Ising model on the triangular lattice, with J₁, J₂, J₃, J₅, J₆ and J₇

The infinite triangular lattice consists of the integer points (x, y), with metric R² = x² + xy + y². Each site has a spin σ = ±1, and H = Σ J σᵢσⱼ, counting each pair once, with couplings labelled by symmetry class.

class | R² | example | pairs per site
1 | 1 | (0,0) to (1,0) | 3
2 | 3 | (0,0) to (1,1) | 3
3 | 4 | (0,0) to (2,0) | 3
5 | 9 | (0,0) to (3,0) | 3
6 | 12 | (0,0) to (2,2) | 3
7 | 13 | (0,0) to (3,1) | 6

Bound the ground-state energy per site, E₀, for (J₁, J₂, J₃, J₅, J₆, J₇) = (3, −2, −1, 1, 1, −1), (10, −5, −7, 1, 6, −7), (−3, −2, 2, 1, 1, 1) and (20, 4, −7, 2, 4, −1).

With spatial averages C = ⟨σᵢσⱼ⟩, the energy per site is E = 3J₁C₁ + 3J₂C₂ + 3J₃C₃ + 3J₅C₅ + 3J₆C₆ + 6J₇C₇. An inequality that holds in every state of a small cluster can be averaged over all the cluster's symmetry images. That makes it a linear constraint on these moments in any configuration, periodic or not. Below, a, b, c, … are the values on a cluster's sites, in order, and brackets give the classes of their pairs. Each step adds a constraint that the last optimum violates, and minimizes E again. The steps were picked from a wider search, with the final certificate known.

For (3, −2, −1, 1, 1, −1), E = 9C₁ − 6C₂ − 3C₃ + 3C₅ + 3C₆ − 6C₇. Term by term, E ≥ −30 at the moments (C₁, C₂, C₃, C₅, C₆, C₇) = (−1, 1, 1, −1, −1, 1).
On the straight row a (0,0), b (1,1), c (2,2) [ab, bc in class 2; ac in 6], ⟨(a−b+c)²⟩ = 3 − 4C₂ + 2C₆ ≥ 1, as the sum is odd, so L₁ = 1 − 2C₂ + C₆ ≥ 0. It was −2 at the last optimum; now linear programming gives E ≥ −24 at (−1, 1, 1, −1, 1, 1).
On the equilateral triangle a (0,0), b (1,0), c (0,1) [all pairs in class 1], (a+b+c)² ≥ 1 gives L₂ = 1 + 3C₁ ≥ 0. It was −2; now E ≥ −18 at (−1/3, 1, 1, −1, 1, 1).
On (0,0), (3,0), (0,3) [all pairs in class 5], (a+b+c)² ≥ 1 gives L₃ = 1 + 3C₅ ≥ 0. It was −2; now E ≥ −16 at (−1/3, 1, 1, −1/3, 1, 1).
On (0,0), (3,0), (1,1) [ac, bc in 2; ab in 5], (a+b−c)² ≥ 1 gives L₄ = 1 − 2C₂ + C₅ ≥ 0. It was −4/3, but (−1/3, 1/3, 1, −1/3, −1/3, 1) still reaches −16.
On (−2,0), (0,0), (0,2) [ab, bc in 3; ac in 6], (a−b+c)² ≥ 1 gives L₅ = 1 − 2C₃ + C₆ ≥ 0. It was −4/3; now E ≥ −14 at (−1/3, 1/3, 1/3, −1/3, −1/3, 1).
On (0,0), (3,1), (1,3) [bc in 3; ab, ac in 7], (b+c−a)² ≥ 1 gives L₆ = 1 + C₃ − 2C₇ ≥ 0. It was −2/3; now E ≥ −12 at (−1/3, 1, 1, 1, 1, 1).
On a (0,0), b (2,0), c (1,1), d (0,2), e (2,2) [bc, cd in 1; ac, ce in 2; ab, ad, bd, be, de in 3; ae in 6], ⟨(b+c+d−a−e)²⟩ = 5 + 4C₁ − 4C₂ − 6C₃ + 2C₆ ≥ 1, so L₇ = 2 + 2C₁ − 2C₂ − 3C₃ + C₆ ≥ 0. It was −8/3; now E ≥ −32/3 at (−1/3, 1/3, 1/9, −1/3, −1/3, 5/9).
The certificate is E + 32/3 = L₁ + (5/3)L₂ + L₃ + 3L₆ + 2L₇, in which no term is negative. From above, a search of periodic cells suggests σ = −1 only where x − y ≡ 0, 1, 3, 5, 8, 10 mod 12 (12-site cell). Per cell 24 of 36, 12 of 36, 16 of 36, 24 of 36, 24 of 36 and 16 of 72 pairs are antiparallel, which matches the optimum, so E₀ = −32/3.
Relative to the ordering energy (a uniformly random configuration’s energy minus this one’s), 32/3, the gap went 181%, 125%, 69%, 50%, 50%, 31%, 13%, 0, and dropping one constraint reopens it to 6.3% (L₁), 31% (L₂), 13% (L₃), 25% (L₆) or 13% (L₇). For general couplings the multipliers are J₃ + 3J₆ + J₇ on L₁, (3J₁ + 2J₃ + 2J₇)/3 on L₂, (J₂ + 2J₅ + 2J₆)/2 on L₃, (−3J₂ − 6J₆)/2 on L₄, −3J₇ on L₆ and −J₃ − J₇ on L₇. Varying J₃ alone, the proof holds for −2 ≤ J₃ ≤ 1. Below −2 the structure is beaten by σ = −1 only where x − y ≡ 0, 2, 4 mod 7 (7-site cell), with moments (−1/3, 5/21, 5/21, −1/3, −1/7, 13/21).

For (10, −5, −7, 1, 6, −7), E = 30C₁ − 15C₂ − 21C₃ + 3C₅ + 18C₆ − 42C₇. With L₁ to L₇, E ≥ −157/3 at (−1/3, 1/9, 1/9, −1/3, −7/9, 5/9).
On (2,−2), (−2,0), (0,2) [all pairs in class 6], (a+b+c)² ≥ 1 gives L₈ = 1 + 3C₆ ≥ 0. It was −4/3; now E ≥ −52 at (−1/3, 0, 1/3, −1/3, −1/3, 2/3).
On (1,0), (−3,1), (0,2) [ac in 2; ab, bc in 7], (a−b+c)² ≥ 1 gives L₉ = 1 + C₂ − 2C₇ ≥ 0. It was −1/3; now E ≥ −247/5 at (−1/3, 1/5, 1/5, −1/3, −1/3, 3/5).
The certificate is E + 247/5 = (12/5)L₂ + L₃ + (66/5)L₆ + (57/5)L₇ + (11/5)L₈ + (39/5)L₉. Take σ = −1 only where 3x − y ≡ 0, 1, 2, 3, 7, 8, 9, 14, 15, 16 mod 20 (20-site cell). Per cell 40 of 60, 24 of 60, 24 of 60, 40 of 60, 40 of 60 and 24 of 120 pairs are antiparallel, which matches the optimum, so E₀ = −247/5.
Relative to the ordering energy, 247/5, the gap went 5.9%, 5.3%, 0, and dropping one constraint reopens it to 9.7% (L₂), 1.6% (L₃), 5.9% (L₆), 36% (L₇), 5.9% (L₈) or 5.3% (L₉). The simpler choice of σ = +1 only where 3x − y ≡ 0, 1, 3, 6, 8, 11 mod 13 (13-site √13×√13 cell) has moments (−1/3, 7/39, 7/39, −1/3, −1/3, 23/39), so the certificate's nonzero term is L₇ = 4/39, and it lies (57/5)·(4/39) = 76/65 above the lower bound.

For (−3, −2, 2, 1, 1, 1), E = −9C₁ − 6C₂ + 6C₃ + 3C₅ + 3C₆ + 6C₇. With L₁ to L₉, E ≥ −25 at (1, 1/3, −1, −1/3, −1/3, −1).
On (0,0), (1,0), (2,0) [ab, bc in 1; ac in 3], (a−b+c)² ≥ 1 gives L₁₀ = 1 − 2C₁ + C₃ ≥ 0. It was −2; now E ≥ −16 at (0, 1/3, −1, −1/3, −1/3, −1).
On (1,−3), (−3,0), (0,1) [all pairs in class 7], (a+b+c)² ≥ 1 gives L₁₁ = 1 + 3C₇ ≥ 0. It was −2; now E ≥ −12 at (0, 1/3, −1, −1/3, −1/3, −1/3).
On (0,0), (2,0), (0,2) [all pairs in class 3], (a+b+c)² ≥ 1 gives L₁₂ = 1 + 3C₃ ≥ 0. It was −2; now E ≥ −11 at (1/3, 1/3, −1/3, −1/3, −1/3, −1/3).
On a (0,0), b (1,0), c (2,0), d (0,1), e (0,2) [ab, ad, bc, bd, de in 1; be, cd in 2; ac, ae, ce in 3], ⟨(a−b+c−d+e)²⟩ = 5 − 6C₁ − 4C₂ + 6C₃ ≥ 1, so L₁₃ = 2 − 3C₁ − 2C₂ + 3C₃ ≥ 0. It was −2/3; now E ≥ −31/3 at (5/9, 1/3, 1/9, −1/3, −1/3, −1/3).
The certificate is E + 31/3 = 2L₁ + L₃ + (1/3)L₈ + 3L₁₀ + 2L₁₁ + L₁₃. Take σ = −1 only where x − y ≡ 0, 1, 2, 3, 4, 5 mod 12 (12-site cell). Per cell 8 of 36, 12 of 36, 16 of 36, 24 of 36, 24 of 36 and 48 of 72 pairs are antiparallel, which matches the optimum, so E₀ = −31/3.
Relative to the ordering energy, 31/3, the gap went 142%, 55%, 16%, 6.5%, 0, and dropping one constraint reopens it to 6.5% (L₃), 6.5% (L₈), 6.5% (L₁₀), 39% (L₁₁) or 6.5% (L₁₃). Dropping just L₁ costs nothing. As C₁ = 5/9 − (1/3)L₁ + (1/9)L₈ − L₁₀ + (1/3)L₁₃, any configuration within ε of E₀ has 5/9 − (1/3)ε ≤ C₁ ≤ 5/9 + (1/3)ε.

For (20, 4, −7, 2, 4, −1), E = 60C₁ + 12C₂ − 21C₃ + 6C₅ + 12C₆ − 6C₇. With L₁ to L₁₃, E ≥ −45 at (−1/3, −1, 1/3, −1/3, −1/3, 0).
On (2,0), (0,1), (1,2) [all pairs in class 2], (a+b+c)² ≥ 1 gives L₁₄ = 1 + 3C₂ ≥ 0. It was −2; now E ≥ −39 at (−1/3, −1/3, 1/3, −1/3, −1/3, 1/3).
On a (0,0), b (1,0), c (2,0), d (0,1), e (1,1) [ab, ad, bc, bd, be, ce, de in 1; ae, cd in 2; ac in 3], ⟨(a+b+c+d+e)²⟩ = 5 + 14C₁ + 4C₂ + 2C₃ ≥ 1, so L₁₅ = 2 + 7C₁ + 2C₂ + C₃ ≥ 0. It was −2/3; now E ≥ −37 at (−1/3, −1/3, 1, −1/3, 1, 1/3).
On (−2,0), (0,0), (1,1) [bc in 2; ab in 3; ac in 7], (b+c−a)² ≥ 1 gives L₁₆ = 1 + C₂ − C₃ − C₇ ≥ 0. It was −2/3; now E ≥ −181/5 at (−1/3, −1/15, 7/15, −1/3, −1/15, 7/15).
On a (0,0), b (1,0), c (0,1), d (1,1), e (2,2) [ab, ac, bc, bd, cd in 1; ad, de in 2; be, ce in a further class 4, with R² = 7; ae in 6], ⟨(a+b+c+d+e)²⟩ = 5 + 10C₁ + 4C₂ + 2C₆ + 4C₄ ≥ 1, so 2 + 5C₁ + 2C₂ + C₆ + 2C₄ ≥ 0. On a (−2,0), b (0,0), c (1,0), d (0,1), e (1,1) [bc, bd, cd, ce, de in 1; be in 2; ab in 3; ad in 4; ac in 5; ae in 7], ⟨(b+c+d+e−a)²⟩ = 5 + 10C₁ + 2C₂ − 2C₃ − 2C₅ − 2C₇ − 2C₄ ≥ 1, so 2 + 5C₁ + C₂ − C₃ − C₅ − C₇ − C₄ ≥ 0. Adding these two with weights 1 and 2 cancels C₄ and leaves L₁₇ = 6 + 15C₁ + 4C₂ − 2C₃ − 2C₅ + C₆ − 2C₇ ≥ 0. It was −8/15; now E ≥ −35 at (−1/3, 0, 1/3, −1/3, −1/3, 1/3).
The certificate is E + 35 = 5L₂ + 4L₃ + (15/2)L₅ + (1/2)L₈ + 3L₁₇. Take σ = −1 only where 3x − y ≡ 0, 1, 3, 6 mod 8 (8-site cell). Per cell 16 of 24, 12 of 24, 8 of 24, 16 of 24, 16 of 24 and 16 of 48 pairs are antiparallel, which matches the optimum, so E₀ = −35.
Relative to the ordering energy, 35, the gap went 29%, 11%, 5.7%, 3.4%, 0, and dropping one constraint reopens it to 15% (L₃), 8.7% (L₅), 1.9% (L₈) or 3.4% (L₁₇). Dropping just L₂ costs nothing. For general couplings the multipliers are (2J₁ − 7J₂ + 2J₇)/2 on L₂, J₅ − 2J₇ on L₃, (3J₂ − 6J₃ + 24J₇)/4 on L₅, (2J₃ + 4J₆ − J₂ − 4J₇)/4 on L₈, (3J₂ + 12J₇)/2 on L₁₅ and −3J₇ on L₁₇. Varying J₆ alone, the proof holds for J₆ ≥ 7/2. Below 7/2 the structure is beaten by σ = −1 only where y ≡ 0 mod 2 (2-site cell), with moments (−1/3, −1/3, 1, −1/3, 1, −1/3).

The searches whose results were kept took 0.7 s.